The best shape of cluster for the Kondo–Heisenberg model on the trellis lattice at n = 2/3

Spin-½ electrons move on an infinite two-dimensional lattice with sites A and B in each cell. Each site i also has a localized spin ½, labelled i′. Each cell's bonds, with the far end's cell offset in brackets, are of three types:
  α (legs): A–A(1,0), B–B(1,0), with t = 1, J′ = 0.5
  β (rungs): A–B, with t = 1, J′ = 0.5
  γ (between ladders): B–A(0,1), B–A(1,1), with t = 0.25, J′ = 0.03
Each site has five bonds.

  H = Σ_bonds [−t T_ij + J′ S_i′·S_j′] + Σ_sites J_K S_i·S_i′,

with T_ij = Σ_σ (c†_iσ c_jσ + h.c.), n_i = n_i↑ + n_i↓ and S_i the spin at i. Here J_K = 3. There are n = 2/3 electrons per site, or 4/3 per cell, and e is the ground-state energy per site.

Which of these clusters of five sites gives the highest lower bound on e? Sites are named by position, so B10 is site B of cell (1,0).
  (a) A01 B10 A11 B11 A21
  (b) A00 B00 A01 A10 B10
  (c) A00 B00 A01 B10 A11
  (d) A00 B00 A10 B10 A11

Bounds are rounded outwards (lower ones down, upper ones up). Gaps come from the printed numbers.

Averaging a ground state over the lattice's symmetries keeps its energy and gives equivalent terms equal means. All sites are equivalent. So if a cluster operator h has the same total coefficient, for each type of term, as one cell of H − μ Σ n_i, then 2e − (4/3)μ = ⟨h⟩, which is at least the lowest level λ of h over all sectors of particle number and Sᶻ. Each bound has its own best μ, and a cluster's means refer to a mixture of the lowest states of h with the right density. A cell has two α bonds, one β bond and two γ bonds, so with the sites numbered as listed, equal weights are:
cluster | bonds | shape | weight of a bond (α, β, γ) | of a site
(a) | α 13 35, β 34, γ 23 25 | triangle, two dangling sites | 1, 1, 1 | 2/5
(b) | α 14 25, β 12 45, γ 23 | 4-ring, one dangling site | 1, 1/2, 2 | 2/5
(c) | α 24 35, β 12, γ 23 25 45 | two triangles, one dangling site | 1, 1, 2/3 | 2/5
(d) | α 13 24, β 12 34, γ 25 45 | triangle, 4-ring | 1, 1/2, 1 | 2/5

Upper bounds come from trial states. Uncorrelated sites, filled at random so as to minimize just the on-site terms, have energy −1.5. A Fermi sea among frozen local spins (hardly any net spin) gives e ≤ −1.6363. Separate strips holding 3/5 of the bonds, in matrix-product states of bond dimension 120, give e ≤ −2.0982. A gap is the distance from a lower bound to −2.0982, relative to the energy −1.5 + 2.0982 = 0.5982 gained over the uncorrelated sites.

Each bound is at its best μ. N lists the particle numbers in one optimal mixture, with uncertified probabilities.
cluster | equal weights | optimized weights | gap | N | seconds
(a) | −2.7684 | −2.4724 | 63% | 2 (0.13), 3 (0.41), 4 (0.46) | 5
(b) | −2.7194 | −2.5945 | 83% | 2 (0.04), 3 (0.58), 4 (0.38) | 4
(c) | −2.8161 | −2.7163 | 103% | 3 (0.67), 4 (0.33) | 4
(d) | −2.6967 | −2.5850 | 81% | 2 (0.022), 3 (0.623), 4 (0.355) | 2

Cluster (a) is best after optimization, while with equal weights (d) is best. More bonds do not settle it: (c) has 6, against 5 in (a). Reweighting helps (a) most, by 0.2960.

The weights of (c), at μ = −2.29, round to
  h = −1.81 T_24 − 0.19 T_35 − T_12 − 0.25 T_23 − 0.22 T_25 − 0.03 T_45 + 0.75 S_1·S_1′ + 3 S_2·S_2′ + 0.2 S_3·S_3′ + 1.84 S_4·S_4′ + 0.21 S_5·S_5′ + 0.96 S_2′·S_4′ + 0.04 S_3′·S_5′ + 0.5 S_1′·S_2′ + 0.03 S_2′·S_5′ + 0.03 S_4′·S_5′ + 0.4 n_1 + 2.5 n_2 + 0.14 n_3 + 1.4 n_4 + 0.14 n_5.
With 0, 1, 2, … electrons the lowest levels are about −0.81, −1.65, −2.28, −2.382, −2.380, −2.28, −1.96, −1.55, −0.34, 3.32, 8.35. The proved minimum gives e ≥ [−2.3818 − 2.29 × 4/3]/2 ≥ −2.7176. A separate certificate, not shown, has less rounded coefficients, and its own minimum over all particle numbers gives −2.7163.

The weights of (d), at μ = −2.16, round to
  h = −0.97 T_13 − 1.03 T_24 − (T_12 + T_34)/2 − 0.5(T_25 + T_45)/2 + 2.76(S_1·S_1′ + S_3·S_3′)/2 + 3.16(S_2·S_2′ + S_4·S_4′)/2 + 0.08 S_5·S_5′ + 0.5 S_1′·S_3′ + 0.5 S_2′·S_4′ + 0.5(S_1′·S_2′ + S_3′·S_4′)/2 + 0.06(S_2′·S_5′ + S_4′·S_5′)/2 + 2.12(n_1 + n_3)/2 + 2.04(n_2 + n_4)/2 + 0.16 n_5.
The levels are about −0.81, −1.57, −2.289, −2.290, −2.290, −1.98, −1.61, 0.44, 2.35, 5.07, 7.83. The proved minimum gives e ≥ [−2.2900 − 2.16 × 4/3]/2 = −2.5850.

For (a), at μ = −1.77, h is the sum over rows of the coefficient times the average of the operators.
operators | equal share | mean at equal shares (uncertified) | optimized coefficient, rounded
T_ij on α bonds, total −2:
  T_13 | 1/2 | 1.07 | −1
  T_35 | 1/2 | 1.06 | −1
T_ij on γ bonds, total −0.5:
  T_23 | 1/2 | 0.25 | −0.49
  T_25 | 1/2 | 0.63 | −0.01
S_i·S_i′, total 6:
  S_1·S_1′ | 1/5 | −0.23 | 0.65
  S_2·S_2′ | 1/5 | −0.55 | 0.06
  S_3·S_3′ | 1/5 | −0.15 | 4
  S_4·S_4′ | 1/5 | −0.23 | 0.63
  S_5·S_5′ | 1/5 | −0.14 | 0.66
S_i′·S_j′ on α bonds, total 1:
  S_1′·S_3′ | 1/2 | −0.35 | 0.51
  S_3′·S_5′ | 1/2 | −0.41 | 0.49
S_i′·S_j′ on γ bonds, total 0.06:
  S_2′·S_3′ | 1/2 | −0.06 | 0.02
  S_2′·S_5′ | 1/2 | 0.07 | 0.04
n_i, total 3.54:
  n_1 | 1/5 | 0.57 | 0.4
  n_2 | 1/5 | 0.76 | 0.01
  n_3 | 1/5 | 0.97 | 2.35
  n_4 | 1/5 | 0.57 | 0.38
  n_5 | 1/5 | 0.47 | 0.4
The terms that leave no choice add −T_34 + 0.5 S_3′·S_4′.
The levels are about −0.64, −2.13, −2.587, −2.589, −2.584, −2.581, −2.49, −1.69, −0.89, 1.06, 6.44. The proved minimum gives e ≥ [−2.5889 − 1.77 × 4/3]/2 ≥ −2.4745. A separate certificate with less rounded coefficients gives −2.4724. Equal weights let ⟨n_3⟩ exceed ⟨n_5⟩ by 0.50, and the optimum brings both to about 0.67.

The gap 0.3742 of (a) splits among the terms of H by the difference of their uncertified means:
term | coefficient per site | mean in the bound | in the best trial state | part of the gap
T_ij on α bonds | −1 | 0.808 | 0.609 | 0.199
T_ij on β bonds | −0.5 | 0.817 | 0.503 | 0.157
T_ij on γ bonds | −0.25 | 0.527 | 0.000 | 0.132
S_i·S_i′ | 3 | −0.299 | −0.374 | −0.225
S_i′·S_j′ on α bonds | 0.5 | −0.312 | −0.049 | 0.132
S_i′·S_j′ on β bonds | 0.25 | −0.277 | −0.363 | −0.022
S_i′·S_j′ on γ bonds | 0.03 | −0.018 | 0.000 | 0.001

Two shapes can share H, each adding its own λ. Pairing (a) with (d) gives −2.4713. No other pair was tried.

Result: −2.4713 ≤ e ≤ −2.0982, a gap of 62%. The lower bound comes from pairing (a) with (d), by a separate certificate that is not shown. The best mean-field energy found, −1.6363, is too high by 0.4619 to 0.8350.

With J_K and J′ tripled, the optimized bounds become (a) −5.2077, (b) −5.2991, (c) −5.3395 and (d) −5.2774, so the lead is unchanged.